Second-order bounds on the π population of C6 in pyridine-2-thione

Pyridine-2-thione, C₅H₅NS, is the planar ring NH–C(S)–CH–CH–CH–CH, numbered 1 to 6 in that order, with S7 on C2. The ring atoms lie on a circle in the yz plane, with z pointing from its centre to N1 and numbers increasing from +z towards +y, and outside bonds are radial. It has N1–C2 = 1.38, C2–C3 = 1.44, C3–C4 = 1.37, C4–C5 = 1.43, C5–C6 = 1.37, C6–N1 = 1.36, C2–S7 = 1.68, N–H = 1.01 and C–H = 1.09 Å. Ĥ is the Coulomb Hamiltonian of 8 π electrons (50 more are frozen) in 7 orbitals: π₁² π₂² π₃² π₄² of Hartree–Fock (RHF) in cc-pVDZ, and the 3 virtual π combinations closest to the STO-3G space. Its rounded integrals define a finite-basis problem, not the continuum one. Energies are in Eh, with totals counted from E(RHF) = −644.241 Eh. The Fock levels are π₁ −0.603 (49% on N1), π₂ −0.434 (36% on C4), π₃ −0.408 (24% on C2), π₄ −0.279 (57% on S7), π₅ 0.156 (32% on C4), π₆ 0.214 and π₇ 0.401 (24% on C4). Percentages are uncertified weights of orbitals on atoms and, below, of vectors in excitations i → a of the RHF determinant (only the largest are listed).

ψ is the lowest of 490 ¹A′ states (in Cs), and A is the π population of C6, the number of electrons in its atomic orbital. Operators are projected on these states. Atomic orbitals are the valence STO-3G functions, projected on the active orbitals and Löwdin-orthogonalized. Enclose ⟨A⟩ in ψ with a width quadratic in the error of the trial states φ: configuration interaction truncated by excitation rank. A sharp floor under the second level may be used. Bounds are rounded outwards. Widths are taken from the printed bounds; other table entries, intermediate steps and diagnostics use unrounded values.

As exceptions, shares of the width and ratios quoted in the text come from the printed numbers. The bound s on the sine of φ's angle to ψ is rounded up.

The one-electron matrix of A has the rounded eigenvalues 0 (×6), 1. Filling the unrounded ones from either end with 4 pairs gives A₋ = 0 ≤ A ≤ A₊ = 2. The second ¹A′ level (75% π₄ → π₅), rounded down, is β = 0.153. A verified Cholesky factorization of Ĥ − β plus a rank-one term proves that only ψ lies below it (this step needs the whole matrix, and is not timed below). Let E and a be the means in φ, r = (Ĥ − E)φ, σ = ‖r‖ and f = (A − a)φ. By Temple and Eckart, the sine of φ's angle to ψ is at most s = σ/√(σ² + (β − E)²).

For x ⊥ φ, subtracting [Ĥ, |x⟩⟨φ| − |φ⟩⟨x|] from A leaves ⟨A⟩ unchanged since ψ is an eigenstate (the hypervirial theorem). In φ, the mean becomes a′ = a − 2⟨r, x⟩ and the spread ρ = ‖f − Kx‖, where K is Ĥ − E projected off φ. Splitting ψ along and across φ then puts ⟨A⟩ between a′ ∓ 2sρ + s²(A∓ − a′ ∓ 2σ‖x‖), and solving Kx ≈ f removes the term linear in s.

CISDTQ has E = −0.0618 and σ = 0.009328, so s = 0.009328/√(0.009328² + 0.2148²) ≈ 0.0434. It has a = 0.96609, ‖f‖ = 0.6042 and ⟨r, f⟩ = −8.10×10⁻⁶. On f, K has mean 0.51397 and root mean square 0.52991, so the best multiple is x = (0.51397/0.52991²) f = 1.83 f, with ρ = 0.6042×√(1 − (0.51397/0.52991)²) ≈ 0.147. With x minimizing ρ among m vectors f, Kf, …:
m | ms | ρ | ‖x‖ | a′ | 2sρ | lower | upper
0 | – | 0.604 | 0 | 0.96609 | 0.0524 | 0.91 | 1.03
1 | 2 | 0.147 | 1.11 | 0.96612 | 0.0128 | 0.951 | 0.981
2 | 6 | 0.0717 | 1.22 | 0.96617 | 0.00622 | 0.958 | 0.975
4 | 10 | 0.0267 | 1.28 | 0.96615 | 0.00232 | 0.9619 | 0.9705
8 | 15 | 0.00421 | 1.30 | 0.96616 | 0.000365 | 0.9639 | 0.9686
16 | 22 | 6.55×10⁻⁵ | 1.31 | 0.96616 | 5.68×10⁻⁶ | 0.9642 | 0.9682

At m = 16 the bounds are 0.96616 − 5.68×10⁻⁶ − 0.00188×(0.966 + 0.024) and 0.96616 + 5.68×10⁻⁶ + 0.00188×(1.034 + 0.024). The two terms in ρ are then 0.28% of the width, against 87% at m = 0. The last x is 22% π₃ → π₆, 18% π₃ → π₅ and 10% π₄ → π₆, and its largest contributions to a′ − a are 2.0×10⁻⁵ (π₂² π₃² π₄ → π₅ π₆² π₇²), 1.4×10⁻⁵ (π₂² π₃² π₄² → π₅² π₆² π₇²) and 1.2×10⁻⁵ (π₁² π₂² π₃ → π₅² π₆ π₇²).

Diagonalization gives 0.9662, from which these errors are counted. Each row uses the first m within 15% of its best width (before clipping to A's range), and the last column divides its width by 0.0421, the distance from RHF's 0.9241 to the uncertified true 0.9662 (A₋ or A₊ marks a bound no better than that):
φ | dimension | σ | s | error of a | of the last a′ | width at m = 0 | m used | lower | upper | relative width
RHF | 1 | 0.224 | 0.826 | −0.042 | 0.0084 | 2.0 | 2 | A₋ | A₊ | 48
CISD | 91 | 0.0692 | 0.312 | −0.0046 | −5.9×10⁻⁵ | 0.97 | 8 | 0.85 | 1.09 | 5.7
CISDT | 255 | 0.0618 | 0.280 | −0.0016 | −0.00022 | 0.85 | 8 | 0.87 | 1.07 | 4.8
CISDTQ | 420 | 0.00933 | 0.0434 | −7.0×10⁻⁵ | −2.0×10⁻⁶ | 0.12 | 16 | 0.9642 | 0.9682 | 0.095
CISDTQ5 | 480 | 0.00735 | 0.0343 | −1.7×10⁻⁵ | −1.9×10⁻⁶ | 0.086 | 16 | 0.9650 | 0.9674 | 0.057

From CISD to CISDTQ5, s falls 9.1-fold, the plain width 11-fold and the corrected one 100-fold. The RHF value, 0.92406, is first excluded by CISDTQ, and CISDTQ5 proves that correlation in this space raises ⟨A⟩ by 0.0409 to 0.0434. Of the uncertified shift, 0.0421, changes of occupation (chiefly π₂ −0.050, π₃ −0.049, π₄ −0.044, π₅ +0.067 and π₆ +0.063) supply 0.0135. The other 0.0286 is off-diagonal, A_pq times the density matrix, with its largest terms from π₃–π₆ (2×0.239×0.0267 ≈ 0.013), π₄–π₅ (2×0.0962×0.0500 ≈ 0.0096) and π₁–π₅ (2×0.163×0.0260 ≈ 0.0085).